A strict-correlation bound on the ground state of four electrons hopping on 8 sites of a honeycomb lattice

A finite lattice model has four spin-polarized electrons, at most one per site. Along two unit vectors at 60°, the sites are A (1,0), B (2,0), C (0,1), D (2,1), E (3,1), F (0,2), G (1,2), H (1,3):

   A B
  C   D E
   F G
      H

The Coulomb pair energy 36/r is rounded to w = 36, 21, 18, 14, 12 at squared distances r² = 1, 3, 4, 7, 9. A trap 7r² around D gives the rounded site energies v = A 21, B 7, C 28, D 0, E 7, F 21, G 7, H 21. With n_i counting the particles on site i, the Hamiltonian is Ĥ = T + Σ v_i n_i + W, where W is the total repulsion and T hops with amplitude −t = −15 along the bonds AB, AC, BD, CF, DE, DG, FG, GH. E₀ is its lowest eigenvalue.

Bounds are rounded outwards (lower ones down, upper ones up). Gaps come from the printed numbers.

The pair energies are
   B  C  D  E  F  G  H
A 36 36 21 14 21 18 12
B    21 36 21 18 21 14
C       18 12 36 21 14
D          36 21 36 21
E             14 21 18
F                36 21
G                   36

Upper bounds. Without hopping, the best configuration (list of occupied sites) is BEFH, with repulsion 21 + 18 + 14 + 14 + 18 + 21 = 106 and site energy 56, so E₀ ≤ 162. A trial vector from diagonalizing 70 states gives E₀ ≤ 105.06, with ⟨n⟩ = A 0.34, B 0.67, C 0.49, D 0.32, E 0.82, F 0.42, G 0.43, H 0.51. Gaps are relative to the 56.94 that hopping gains.

Lower bounds. For any potential u, Ĥ = (T + Σ (v_i + u_i) n_i) + (W − Σ u_i n_i). The first part describes free fermions, and is at least the sum of its lowest filled levels, which are rounded down here. The second is classical, and is at least its minimum over the 70 configurations.
1. Take u = 0. The filled levels sum to −25.60 − 6.03 − 2.03 + 9.86 = −23.80. The classical minimum is 100, at AEFH (tied with BCEH). So E₀ ≥ 76.20 (gap 51%).
2. Take u = −v, which leaves bare hopping. The filled levels sum to −32.91 − 19.43 − 17.91 − 4.43 = −74.68. The classical minimum is 106 + 56 = 162, at BEFH. So E₀ ≥ 87.32 (gap 31%).
3. Take the mean field of the trial occupations, Σ_{j≠i} w_ij ⟨n_j⟩, rounded and shifted: u = (23, 15, 13, 45, 0, 21, 33, 6). The filled levels sum to −1.78 + 9.24 + 14.29 + 24.26 = 46.01. The classical minimum is 117 − 95 = 22, at ADFH. So E₀ ≥ 68.01 (gap 65%).
4. Maximize over u, which is Kohn–Sham theory with the strictly correlated functional, and round: u = (8, 15, 0, 29, 11, 6, 18, 1). The filled levels sum to −7.22 + 6.26 + 7.12 + 17.80 = 23.96. The classical minimum is 127 − 54 = 73, at ADEF (tied with ADEH, ADFH, BCEG, BCEH and BEFH). So E₀ ≥ 96.96 (gap 14%).

Before u is rounded, mixtures of the free ground states and of the classical minima share one density, A 0.39, B 0.61, C 0.49, D 0.39, E 0.71, F 0.46, G 0.49, H 0.46 (uncertified). The determinant of the filled levels is itself a trial state, with energy at most 107.0. The gap of 8.10 has two sources: the trial vector lies 1.49 above step 4's sum of levels and 6.61 above its classical minimum. Eight of the vector's likeliest configurations are
configuration | repulsion W | Σu | W − Σu above its minimum | probability
BCEG | 21 + 21 + 21 + 12 + 21 + 21 = 117 | 44 | 0 | 0.135
BCEH | 21 + 21 + 14 + 12 + 14 + 18 = 100 | 27 | 0 | 0.121
BEFH | 21 + 18 + 14 + 14 + 18 + 21 = 106 | 33 | 0 | 0.102
BEFG | 21 + 18 + 21 + 14 + 21 + 36 = 131 | 50 | 8 | 0.066
AEFH | 14 + 21 + 12 + 14 + 18 + 21 = 100 | 26 | 1 | 0.046
ABEG | 36 + 14 + 18 + 21 + 21 + 21 = 131 | 52 | 6 | 0.037
AEFG | 14 + 21 + 18 + 14 + 21 + 36 = 124 | 43 | 8 | 0.034
BCDH | 21 + 36 + 14 + 18 + 14 + 21 = 124 | 45 | 6 | 0.033

Changing the hopping, with u optimized anew and each gap relative to that hopping's gain:
t | E₀ ≥, with u = 0 | E₀ ≥, best u | E₀ ≤ | gap
1 | 120.7 | 160.41 | 160.94 | 50%
2 | 120.1 | 157.12 | 158.71 | 48%
8 | 106.9 | 130.79 | 136.70 | 23%
15 | 76.2 | 96.96 | 105.06 | 14%
20 | 52.4 | 72.42 | 81.37 | 11%
80 | −243.3 | −225.43 | −213.75 | 3.1%